Two-electron density-matrix bounds for sulfur dioxide (SO₂), (18e, 12o)

The model geometry is C2v, with these bond lengths in Å: each S–O 1.45. Angle: O1–S–O2 119°. H is the Coulomb Hamiltonian of 18 electrons in the 12 natural orbitals of a ¹A₁ CASSCF/def2-TZVP solution, with 7 inner orbitals (4 a₁, 1 b₁, 2 b₂) kept full. This finite model is defined by its integrals in double precision, and its lower bounds say nothing about the continuum.

Orbitals (C2v labels; main atomic weights):
1 (a₁): mainly s; O 2s 85%, S 3s 12%
2 (b₂): mainly s; O 2s 87%, S 3p 8%
3 (a₁): σ(S–O); S 3s 50%, O 2p 27%
4 (b₂): σ(S–O); O 2p 74%, S 3p 24%
5 (a₁): mixed; O 2p 67%, S 3p 21%
6 (b₁): π(S–O); O 2p 51%, S 3p 48%
7 (a₁): in-plane π*(S–O); O 2p 65%, S 3p 18%
8 (b₂): nonbonding; O 2p 93%
9 (a₂): nonbonding π; O 2p 97%
10 (b₁): π*(S–O); S 3p 50%, O 2p 47%
11 (a₁): σ*(S–O); S 3p 36%, O 2p 30%, non-valence 11%
12 (b₂): σ*(S–O); S 3p 57%, O 2p 22%, non-valence 11%

The determinant Φ with occupations |222222222000⟩ lies at −547.2859 hartree. E is H's lowest singlet eigenvalue, in millihartree (mEh) from there, and −E will be called the correlation energy. How closely does each positivity condition bound E, and what does it forbid?

Energy bounds are rounded outwards (lower ones down, upper ones up). The gaps and percentages that follow come from the printed numbers, and are rounded down where marked ≥.

⟨H⟩ is linear in the one- and two-electron density matrices (the moments), so its minimum under conditions that every state obeys is a lower bound, here certified in interval arithmetic. The minimizing moments are called the optimum. With annihilators a, occupations n = a†a and their total N, ⟨B†B⟩ ≥ 0 for any linear combination B of monomials aa (D), a†a† (Q) or a†a (G). For aaa (T1) or a†aa (T2), the three-electron terms cancel in ⟨B†B + BB†⟩ ≥ 0. The moments are spin-invariant, and obey the sum rules ⟨X(N − 18)⟩ = ⟨XS_z⟩ = 0 for X = 1 or a†a. So the 18 electrons form 45 singlet and 108 triplet pairs, and the 6 holes 6 and 9. The 1,515 distinct moments fill blocks of these sizes.
operators | A₁ | A₂ | B₁ | B₂
D, Q, spin 0 | 29 | 13 | 14 | 22
D, Q, spin 1 | 17 | 13 | 14 | 22
G, spin 0 | 46 | 26 | 28 | 44
G, spin 1 | 46 | 26 | 28 | 44
T1, spin 1/2 | 161 | 125 | 126 | 160
T1, spin 3/2 | 53 | 57 | 52 | 58
T2, spin 1/2 | 488 | 376 | 380 | 484
T2, spin 3/2 | 214 | 182 | 178 | 218

H couples Φ by V = 152 mEh to a function with occupations |222222220200⟩ that lies Δ = 714 above it, so those two alone reach about Δ/2 − √(V² + Δ²/4) = −31. Full CI (4,067 ¹A₁ functions) gives a state Ψ with the leading weights |222222222000⟩ 0.914, |222222220200⟩ 0.018, |222222211110⟩ 0.015, |222222121101⟩ 0.0096, |222222112011⟩ 0.0052, |222220222200⟩ 0.0050 and occupations 1.999, 1.999, 1.996, 1.988, 1.987, 1.976, 1.975, 1.968, 1.932, 0.096, 0.047, 0.037. Ψ proves E ≤ −147.874 and is numerically exact, so a lower bound's gap to that is its own slack. Among cheaper upper bounds, CISD (117 functions) gives −129.6, CISDT (618 functions) gives −142.6 and CISDTQ (1,954 functions) gives −147.05.

In the ladder, Pauli caps each spin orbital at one electron. An eigenvalue is the least value of a condition's mean square over B with coefficients of norm 1, and the last column has those below −10⁻⁵ of the next two conditions, at each optimum.
conditions | E ≥ | gap | gap over −E | seconds | eigenvalues
D | −43046 | 42898.126 | 29010% | 1.7 | Q −7.9, G −71
D+Pauli | −29664 | 29516.126 | 19960% | 1.4 | Q −1.0, G −15
DQ | −843 | 695.126 | 470% | 1.5 | G −1.5, T1 −0.37
DG | −224.0 | 76.126 | 51% | 1.8 | Q −0.12, T1 −0.090
DQG | −162.04 | 14.166 | 9.6% | 2.2 | T1 −0.0042, T2 −0.0071
DQG+T1 | −161.37 | 13.496 | 9.1% | 5.8 | T2 −0.0063
DQG+T2 | −148.629 | 0.755 | 0.51% | 55 | –
DQG+T1+T2 | −148.629 | 0.755 | 0.51% | 57 | –

D alone lets orbital 2 [mainly s] hold 7.00 electrons, and Pauli closes 31% of the D gap.

The D+Pauli optimum violates Q, for example on orbitals 2 [mainly s] and 9 [nonbonding π]. For B = a†₂↑a†₉↑, B†B = (1−n₂↑)(1−n₉↑) = 1 − n₂↑ − n₉↑ + n₂↑n₉↑ has the rounded mean 0.000 in Ψ, but −1.000 in that optimum. In all, Q closes 98% of the D+Pauli gap. Imposing this inequality alone gains next to nothing. All of Q on these 2 orbitals gives E ≥ −29628, or 0.1% of the gain from Q.

The DQ optimum violates G, for example on orbitals 7 [in-plane π*(S–O)], 8 [nonbonding], 9 [nonbonding π], 10 [π*(S–O)] and 11, 12 [σ*(S–O)]. Take B₁ = a†₁₁↓a₈↓, B₂ = a†₉↓a₁₀↓ and B₃ = a†₇↑a₁₂↑.
rounded mean of | Ψ | DQ
B₁†B₁ = n₈↓(1−n₁₁↓) = n₈↓ − n₈↓n₁₁↓ | 0.976 | 0.735
B₂†B₂ = (1−n₉↓)n₁₀↓ = n₁₀↓ − n₉↓n₁₀↓ | 0.034 | 0.250
B₃†B₃ = (1−n₇↑)n₁₂↑ = n₁₂↑ − n₇↑n₁₂↑ | 0.011 | 0.202
B₁†B₂ = a†₈↓a₁₁↓a†₉↓a₁₀↓ = −a†₈↓a†₉↓a₁₁↓a₁₀↓ | 0.055 | 0.357
B₁†B₃ = a†₈↓a₁₁↓a†₇↑a₁₂↑ = −a†₇↑a†₈↓a₁₂↑a₁₁↓ | −0.040 | −0.374
B₂†B₃ = a†₁₀↓a₉↓a†₇↑a₁₂↑ = −a†₇↑a†₁₀↓a₁₂↑a₉↓ | −0.013 | 0.047
For B = B₁ − B₂ + B₃, the last column gives ⟨B†B⟩ = 0.735 + 0.250 + 0.202 − 2×0.357 − 2×0.374 − 2×0.047 = −0.369, against 0.857 in Ψ. In all, G closes 98% of the DQ gap. Imposing this 3×3 block alone gives E ≥ −835, or 1.2% of the gain from G. All of G on these 6 orbitals gives E ≥ −413, or 63% of that gain.

The DG optimum violates Q, for example on orbitals 9 [nonbonding π] and 10 [π*(S–O)]. Take B₁ = a†₁₀↑a†₁₀↓ and B₂ = a†₉↑a†₉↓.
rounded mean of | Ψ | DG
B₁†B₁ = (1−n₁₀↑)(1−n₁₀↓) = 1 − n₁₀↑ − n₁₀↓ + n₁₀↑n₁₀↓ | 0.934 | 0.889
B₂†B₂ = (1−n₉↑)(1−n₉↓) = 1 − n₉↑ − n₉↓ + n₉↑n₉↓ | 0.020 | 0.007
B₁†B₂ = a₁₀↓a₁₀↑a†₉↑a†₉↓ = a†₉↑a†₉↓a₁₀↓a₁₀↑ | −0.132 | −0.168
In the last column the cross term's size exceeds the Cauchy–Schwarz limit √(0.889×0.007) = 0.079. For B = B₁ + 4B₂, ⟨B†B⟩ = 0.889 + 16×0.007 − 8×0.168 = −0.343, against 0.198 in Ψ. In all, Q closes 81% of the DG gap. Imposing this 2×2 block alone gives E ≥ −223.8, or 0.3% of the gain from Q. All of Q on these 2 orbitals gives E ≥ −223.8, or 0.3% of that gain.

The DQG optimum violates T1, for example on orbitals 3, 4 [σ(S–O)], 7 [in-plane π*(S–O)], 9 [nonbonding π], 10 [π*(S–O)] and 12 [σ*(S–O)]. Take B₁ = a₇↑a₃↓a₃↑, B₂ = a₇↑a₄↓a₄↑, B₃ = a₁₂↑a₁₀↑a₉↓ and B₄ = a₁₂↓a₁₂↑a₇↑, with {B₁†, B₃} = {B₂†, B₃} = 0 (braces are anticommutators).
rounded mean of | Ψ | DQG
{B₁†, B₁} = n₃↑n₃↓n₇↑ + (1−n₃↑)(1−n₃↓)(1−n₇↑) = 1 − n₃↑ − n₃↓ − n₇↑ + n₃↑n₃↓ + n₃↑n₇↑ + n₃↓n₇↑ | 0.98497 | 0.98222
{B₂†, B₂} = n₄↑n₄↓n₇↑ + (1−n₄↑)(1−n₄↓)(1−n₇↑) | 0.97807 | 0.97563
{B₃†, B₃} = n₉↓n₁₀↑n₁₂↑ + (1−n₉↓)(1−n₁₀↑)(1−n₁₂↑) | 0.01397 | 0.01402
{B₄†, B₄} = n₇↑n₁₂↑n₁₂↓ + (1−n₇↑)(1−n₁₂↑)(1−n₁₂↓) | 0.00397 | 0.00576
{B₁†, B₂} = [n₇↑ + (1−n₇↑)]a†₃↑a†₃↓a₄↓a₄↑ = a†₃↑a†₃↓a₄↓a₄↑ | 0.00122 | 0.00238
{B₁†, B₄} = [n₇↑ + (1−n₇↑)]a†₃↑a†₃↓a₁₂↓a₁₂↑ = a†₃↑a†₃↓a₁₂↓a₁₂↑ | −0.02636 | −0.04604
{B₂†, B₄} = [n₇↑ + (1−n₇↑)]a†₄↑a†₄↓a₁₂↓a₁₂↑ = a†₄↑a†₄↓a₁₂↓a₁₂↑ | −0.03977 | −0.05625
{B₃†, B₄} = −[n₁₂↑ + (1−n₁₂↑)]a†₉↓a†₁₀↑a₁₂↓a₇↑ = −a†₉↓a†₁₀↑a₁₂↓a₇↑ | 0.00134 | 0.00280
For B = B₁ + B₂ − 4B₃ + 19B₄, the last column gives ⟨B†B + BB†⟩ = 0.98222 + 0.97563 + 16×0.01402 + 361×0.00576 + 2×0.00238 − 38×0.04604 − 38×0.05625 − 152×0.00280 = −0.04633, against 0.90555 in Ψ. In all, T1 closes 4.7% of the DQG gap. Imposing this 4×4 block alone gains next to nothing. All of T1 on these 6 orbitals gains next to nothing.

The DQG optimum violates T2, for example on orbitals 4 [σ(S–O)], 5 [mixed], 7 [in-plane π*(S–O)] and 11, 12 [σ*(S–O)]. Take B₁ = a†₅↑a₇↑a₄↑ and B₂ = a†₁₁↑a₁₂↑a₇↑.
rounded mean of | Ψ | DQG
{B₁†, B₁} = n₄↑(1−n₅↑)n₇↑ + (1−n₄↑)n₅↑(1−n₇↑) = n₅↑ − n₄↑n₅↑ + n₄↑n₇↑ − n₅↑n₇↑ | 0.0061 | 0.0095
{B₂†, B₂} = n₇↑(1−n₁₁↑)n₁₂↑ + (1−n₇↑)n₁₁↑(1−n₁₂↑) | 0.0070 | 0.0013
{B₁†, B₂} = −[n₇↑ + (1−n₇↑)]a†₄↑a†₁₁↑a₁₂↑a₅↑ = −a†₄↑a†₁₁↑a₁₂↑a₅↑ | 0.0047 | 0.0053
In the last column the cross term's size exceeds the Cauchy–Schwarz limit √(0.0095×0.0013) = 0.0035. For B = B₁ − 2B₂, ⟨B†B + BB†⟩ = 0.0095 + 4×0.0013 − 4×0.0053 = −0.0065, against 0.0153 in Ψ. In all, T2 closes 95% of the DQG gap. Imposing this 2×2 block alone gives E ≥ −161.93, or 0.8% of the gain from T2. All of T2 on these 5 orbitals gives E ≥ −161.51, or 4.0% of that gain.

The DQG+T1 optimum violates T2, for example on orbitals 4 [σ(S–O)], 7 [in-plane π*(S–O)], 8 [nonbonding] and 11, 12 [σ*(S–O)]. Take B₁ = a†₈↑a₇↑a₄↑ and B₂ = a†₁₁↑a₁₂↑a₄↑.
rounded mean of | Ψ | DQG+T1
{B₁†, B₁} = n₄↑n₇↑(1−n₈↑) + (1−n₄↑)(1−n₇↑)n₈↑ = n₈↑ + n₄↑n₇↑ − n₄↑n₈↑ − n₇↑n₈↑ | 0.0145 | 0.0185
{B₂†, B₂} = n₄↑(1−n₁₁↑)n₁₂↑ + (1−n₄↑)n₁₁↑(1−n₁₂↑) | 0.0111 | 0.0073
{B₁†, B₂} = [n₄↑ + (1−n₄↑)]a†₇↑a†₁₁↑a₁₂↑a₈↑ = a†₇↑a†₁₁↑a₁₂↑a₈↑ | −0.0111 | −0.0126
In the last column the cross term's size exceeds the Cauchy–Schwarz limit √(0.0185×0.0073) = 0.0116. For B = B₁ + 2B₂, ⟨B†B + BB†⟩ = 0.0185 + 4×0.0073 − 4×0.0126 = −0.0027, against 0.0145 in Ψ. In all, T2 closes 94% of the DQG+T1 gap. Imposing this 2×2 block alone gives E ≥ −161.30, or 0.5% of the gain from T2. All of T2 on these 5 orbitals gives E ≥ −160.95, or 3.3% of that gain.

The optima's moments, here and above, are uncertified. In this selection, n with no arrow counts both spins, and S is an orbital's spin.
rounded mean of | Ψ | DQG+T1+T2 | DQG+T1 | DQG | DQ
n₁ | 1.999 | 1.999 | 1.999 | 1.999 | 1.997
n₂ | 1.999 | 1.999 | 1.998 | 1.999 | 1.997
n₃ | 1.996 | 1.996 | 1.993 | 1.993 | 1.985
n₄ | 1.988 | 1.988 | 1.983 | 1.983 | 1.900
n₅ | 1.987 | 1.986 | 1.983 | 1.982 | 1.901
n₆ | 1.976 | 1.975 | 1.971 | 1.971 | 1.873
n₇ | 1.975 | 1.975 | 1.970 | 1.970 | 1.570
n₈ | 1.968 | 1.967 | 1.963 | 1.962 | 1.578
n₉ | 1.932 | 1.931 | 1.922 | 1.922 | 1.500
n₁₀ | 0.096 | 0.098 | 0.125 | 0.125 | 0.677
n₁₁ | 0.047 | 0.048 | 0.051 | 0.051 | 0.530
n₁₂ | 0.037 | 0.037 | 0.042 | 0.043 | 0.493
a†₁₀↑a†₁₀↓a₉↓a₉↑ | −0.132 | −0.133 | −0.150 | −0.148 | −0.356
a†₁₀↑a†₁₀↓a₆↓a₆↑ | −0.069 | −0.070 | −0.078 | −0.078 | −0.008
a†₁₁↑a†₁₁↓a₈↓a₈↑ | −0.061 | −0.062 | −0.071 | −0.069 | −0.319
S₉·S₁₀ | −0.019 | −0.019 | −0.016 | −0.016 | 0.000
S₈·S₁₁ | −0.017 | −0.016 | −0.016 | −0.016 | −0.014

So −148.629 ≤ E ≤ −147.874. CISD provably holds at least 129.6/162.04 ≥ 79.9% of the correlation energy by DQG, and 129.6/148.629 ≥ 87.1% by DQG+T1+T2.